The magnetization curve of the spin-½ Heisenberg four-leg ladder

Each cell n ∈ ℤ has spins aₙ, bₙ, cₙ and dₙ of length ½ (ħ = 1), and

H = H₀ − h Sᶻ_total, with H₀ = Σₙ [aₙ·aₙ₊₁ + bₙ·bₙ₊₁ + cₙ·cₙ₊₁ + dₙ·dₙ₊₁ + 2 (aₙ·bₙ + bₙ·cₙ + cₙ·dₙ)].

Bound M, the ground state's Sᶻ per cell, for h ≥ 0.

Bounds on energies, M and h are rounded outwards (lower ones down, upper ones up). Widths come from the printed bounds.

Let e(h) be the ground-state energy per cell. At h = 1.5, the translates of

K = a₁·a₂ + b₁·b₂ + c₁·c₂ + d₁·d₂ + a₁·b₁ + a₂·b₂ + b₁·c₁ + b₂·c₂ + c₁·d₁ + c₂·d₂ − 0.75 aᶻ₁ − 0.75 aᶻ₂ − 0.75 bᶻ₁ − 0.75 bᶻ₂ − 0.75 cᶻ₁ − 0.75 cᶻ₂ − 0.75 dᶻ₁ − 0.75 dᶻ₂

add up to H. The lowest sectors of K begin at −2.773 for total Sᶻ = −1 (56 states), −4.2931 for 0 (70), −4.273 for 1 (56) and −3.707 for 2 (28). So e(1.5) ≥ −4.294.

Below, L ≤ e comes in the same way from clusters of up to ten spins, with the best added operator that cancels between translates. These are separate certificates, which are not printed, and L(1.5) = −4.073 improves on the bound from K. A matrix-product state with ⟨H₀⟩ ≤ ε and magnetization m (both rounded safely) gives e ≤ U = ε − hm, rounded up. Reversing all spins shows that M ≥ 0 for h > 0. A ground state at h is a trial state at h′, so (h′ − h)M ≤ U(h) − L(h′), and the best h′ on each side gives the last column. A cluster certificate proves M = 2 for h > 5.415.

h | ε | m | U | L | proved M
0 | −3.7301 | 0 | −3.7301 | −3.872 | within ±0.20
0.5 | −3.7301 | 0 | −3.7301 | −3.88 | 0 to 0.35
1 | −3.5769 | 0.2041 | −3.781 | −3.927 | 0 to 0.53
1.5 | −3.3498 | 0.3857 | −3.9283 | −4.073 | 0.04 to 0.70
2 | −3.0275 | 0.5698 | −4.1671 | −4.308 | 0.24 to 0.88
2.5 | −2.5962 | 0.7612 | −4.4992 | −4.628 | 0.42 to 1.05
3 | −2.0058 | 0.9752 | −4.9314 | −5.047 | 0.62 to 1.23
3.5 | −1.504 | 1.1272 | −5.4492 | −5.545 | 0.82 to 1.39
4 | −0.7398 | 1.3311 | −6.0642 | −6.16901 | 1.03 to 1.55
4.5 | 0.0521 | 1.5176 | −6.7771 | −6.835 | 1.23 to 1.73
5 | 0.9209 | 1.7004 | −7.5811 | −7.646 | 1.49 to 1.84
5.5 | 2.5 | 2 | −8.5 | −8.5 | 2

The trial states stay at m ≈ 0 from h = 0 to 0.5, but with U − L up to 0.1499 there, M is held only loosely. The trial state at h = 0 has, averaged over n, ⟨aₙ·aₙ₊₁⟩ = −0.263, ⟨bₙ·bₙ₊₁⟩ = −0.213, ⟨cₙ·cₙ₊₁⟩ = −0.213, ⟨dₙ·dₙ₊₁⟩ = −0.263, ⟨aₙ·bₙ⟩ = −0.541, ⟨bₙ·cₙ⟩ = −0.307 and ⟨cₙ·dₙ⟩ = −0.541.

At h = 0.5, the rows 0 and 1.5 give (−3.872 + 3.7301)/0.5 ≤ M ≤ (−3.7301 + 4.073)/1. That interval depends on the cluster (a run of sites in the order a₁, b₁, c₁, d₁, a₂, …) as follows.

best of up to three clusters of each length, by the sum of both L | L(0) | L(1.5) | M(0.5) | width, as a part of saturation | time
a₁…d₂ | −4.294 | −4.294 | 0 to 0.57 | 29% | 0.3 s
b₁…b₃ | −4.06 | −4.187 | 0 to 0.46 | 23% | 1 s
first table (up to 10 spins) | −3.872 | −4.073 | 0 to 0.35 | 18% | 8 s

The rounded table can't prove an exactly flat plateau, but it limits how wide one can be. A state of magnetization M has ⟨H₀⟩ ≥ L + hM for every row of the first table. To be a ground state it must lie at or below every trial energy, which is possible only between the fields listed here for chosen values of M.

M | ⟨H₀⟩ ≥ | lowest h | highest h
0 | −3.872 | 0 | (−3.3498 + 3.872)/0.3857 ≤ 1.36
1 | −2.045 | (−2.045 + 2.5962)/(1 − 0.7612) ≥ 2.30 | (−0.7398 + 2.045)/(1.3311 − 1) ≤ 3.95